Borromean windows of AAABB and its parts, in Gaussian wells

Particles move in the three-dimensional continuum at zero total momentum, with H = Σkᵢpᵢ² + gΣxᵢⱼ v(rᵢⱼ), p = −i∇ and v(r) = −exp(−r²). Here k = ħ²/2m is 1 for A and 1/3 for B, and x is 1.5 for AA, 1 for AB and 0.5 for BB. Like particles are bosons. For AAA, AAB, ABB, AAAB, AABB and AAABB, numbered as written, bound the critical g above which H has negative spectrum. Which can be bound while none of their parts is?

Bounds are rounded outwards (lower ones down, upper ones up), which can only narrow a proved window. The table's ratios come from the printed bounds, and are also rounded outwards.

Counting nodes at zero energy shows that p² + gv first binds at g₀ ∈ [2.684, 2.6841]. So a pair binds at g₀(kᵢ + kⱼ)/x, which is in [3.578, 3.579] for AA, [3.578, 3.579] for AB and [3.578, 3.579] for BB.
If the kinetic energy T is at least Σaᵢⱼpᵢⱼ², with each pᵢⱼ conjugate to rᵢⱼ, then H ≥ 0 for g ≤ g₀ min(a/x). The naive shares (kᵢ + kⱼ)/(number of bodies − 1) drop each pair's overall motion, and Hall and Post's (kᵢ + kⱼ)(mᵢ + mⱼ)/Σm do not. Better still, take a simplex with squared edges Dᵢⱼ, put (Dⱼₗ − Dᵢₗ)/2Dᵢⱼ of each spectator's pₗ into pᵢⱼ, match T whenever pᵢ = −pⱼ and the rest vanish, and tune D until a is nearly proportional to x. Shares and their equations are exact rationals, used unrounded, and decimals of a/x are rounded down. In the other direction, a trial state has negative energy above g = ⟨T⟩/⟨−Σxv⟩.

AAA. For AA, the naive a/x = 2/3 gives 1.789, and Hall and Post's 8/9 gives 2.385. A Gaussian with ⟨r²⟩ ≈ 3.00 has ⟨T⟩ ≤ 3.001 and ⟨Σxv⟩ ≤ −0.8660, so its energy is negative from g = 3.466.

AAB. For AA and AB, the naive a/x = (2/3, 2/3) gives 1.789, and Hall and Post's (8/15, 16/15) gives only 1.431. Edges D₁₂ = 36 and D₁₃ = 29 give p₁₂ = (p₁ − p₂)/2 and p₁₃ = (p₁ − p₃)/2 − (7/58)p₂. Matching needs
a₁₂ + (648/841) a₁₃ = 2
(1/4) a₁₂ + (962/841) a₁₃ = 4/3
so T = (53/40) p₁₂² + (841/960) (p₁₃² + p₂₃²). Now a/x ≥ (0.8833, 0.8760), and nothing binds up to 2.351. A Gaussian with ⟨r²⟩ ≈ (3.38, 2.79) has ⟨T⟩ ≤ 2.294 and ⟨Σxv⟩ ≤ −0.6685, so its energy is negative from g = 3.432.

ABB. For AB and BB, the naive a/x = (2/3, 2/3) gives 1.789, and Hall and Post's (16/21, 8/7) gives 2.044. Edges D₁₂ = 11 and D₂₃ = 8 give p₁₂ = (p₁ − p₂)/2 − (3/22)p₃ and p₂₃ = (p₂ − p₃)/2. Matching needs
(170/121) a₁₂ + (1/4) a₂₃ = 4/3
(32/121) a₁₂ + a₂₃ = 2/3
so T = (847/972) (p₁₂² + p₁₃²) + (106/243) p₂₃². Now a/x ≥ (0.8713, 0.8724), and nothing binds up to 2.338. A Gaussian with ⟨r²⟩ ≈ (3.21, 2.46) has ⟨T⟩ ≤ 1.623 and ⟨Σxv⟩ ≤ −0.4762, so its energy is negative from g = 3.409.

AAAB. For AA and AB, the naive a/x = (4/9, 4/9) gives 1.192, and Hall and Post's (4/9, 8/9) gives 1.192. Edges D₁₂ = 34 and D₁₄ = 27 give p₁₂ = (p₁ − p₂)/2 and p₁₄ = (p₁ − p₄)/2 − (7/54)(p₂ + p₃). Matching needs
(3/2) a₁₂ + 0.7929 a₁₄ ≈ 2
(1/2) a₁₂ + 1.2743 a₁₄ ≈ 1.333
so T ≈ 0.9845 (p₁₂² + p₁₃² + p₂₃²) + 0.6600 (p₁₄² + p₂₄² + p₃₄²). Now a/x ≥ (0.6563, 0.6600), and nothing binds up to 1.761. A Gaussian with ⟨r²⟩ ≈ (3.29, 2.69) has ⟨T⟩ ≤ 3.678 and ⟨Σxv⟩ ≤ −1.431, so its energy is negative from g = 2.571.

AABB. For AA, AB and BB, the naive a/x = (4/9, 4/9, 4/9) gives 1.192, and Hall and Post's (1/3, 2/3, 1) gives only 0.894. Edges D₁₂ = 50, D₁₃ = 40 and D₃₄ = 29 give p₁₂ = (p₁ − p₂)/2, p₁₃ = (p₁ − p₃)/2 − (1/8)p₂ − (11/80)p₄ and p₃₄ = (p₃ − p₄)/2. Matching needs
a₁₂ + (25/16) a₁₃ = 2
(1/4) a₁₂ + 1.5472 a₁₃ + (1/4) a₃₄ ≈ 1.333
0.5256 a₁₃ + a₃₄ ≈ 0.6667
so T ≈ 0.9839 p₁₂² + 0.6503 (p₁₃² + p₁₄² + p₂₃² + p₂₄²) + 0.3248 p₃₄². Now a/x ≥ (0.6559, 0.6503, 0.6496), and nothing binds up to 1.743. A Gaussian with ⟨r²⟩ ≈ (3.62, 2.98, 2.26) has ⟨T⟩ ≤ 2.903 and ⟨Σxv⟩ ≤ −1.139, so its energy is negative from g = 2.549.

AAABB. For AA, AB and BB, the naive a/x = (1/3, 1/3, 1/3) gives 0.894, and Hall and Post's (8/27, 16/27, 8/9) gives only 0.795. Edges D₁₂ = 58, D₁₄ = 46 and D₄₅ = 33 give p₁₂ = (p₁ − p₂)/2, p₁₄ = (p₁ − p₄)/2 − (3/23)(p₂ + p₃) − (13/92)p₅ and p₄₅ = (p₄ − p₅)/2. Matching needs
(3/2) a₁₂ + 1.5898 a₁₄ ≈ 2
(1/2) a₁₂ + 1.6847 a₁₄ + (1/4) a₄₅ ≈ 1.333
0.7720 a₁₄ + a₄₅ ≈ 0.6667
so T ≈ 0.7823 (p₁₂² + p₁₃² + p₂₃²) + 0.5199 (p₁₄² + p₁₅² + p₂₄² + p₂₅² + p₃₄² + p₃₅²) + 0.2653 p₄₅². Now a/x ≥ (0.5215, 0.5198, 0.5306), and nothing binds up to 1.395. A Gaussian with ⟨r²⟩ ≈ (3.49, 2.85, 2.15) has ⟨T⟩ ≤ 4.257 and ⟨Σxv⟩ ≤ −2.088, so its energy is negative from g = 2.039.

Sums of correlated Gaussians (their number and time in brackets) give upper bounds. The last column is the critical g relative to the g at which one of the cluster's pairs first binds, so it is at most 1.
cluster | critical g ≥ | ≤, small basis | ≤, large basis | ratio
AAA | 2.385 | 2.844 (8, 0.2 s) | 2.841 (32, 1.9 s) | [0.666, 0.795]
AAB | 2.351 | 2.826 (8, 0.2 s) | 2.813 (32, 1.2 s) | [0.656, 0.787]
ABB | 2.338 | 2.803 (8, 0.2 s) | 2.790 (32, 1.1 s) | [0.653, 0.780]
AAAB | 1.761 | 2.243 (6, 0.2 s) | 2.231 (28, 3.1 s) | [0.492, 0.624]
AABB | 1.743 | 2.215 (10, 0.3 s) | 2.208 (48, 7.9 s) | [0.487, 0.618]
AAABB | 1.395 | 1.827 (6, 0.4 s) | 1.818 (28, 17 s) | [0.389, 0.509]
AAA is bound with no bound part for 2.841 < g ≤ 3.578. AAB is bound with no bound part for 2.813 < g ≤ 3.578. ABB is bound with no bound part for 2.790 < g ≤ 3.578. AAAB is bound with no bound part for 2.231 < g ≤ 2.351. AABB is bound with no bound part for 2.208 < g ≤ 2.338. AAABB has negative spectrum before any pair does, but AABB is only excluded up to 1.743, so which of them binds first is undecided.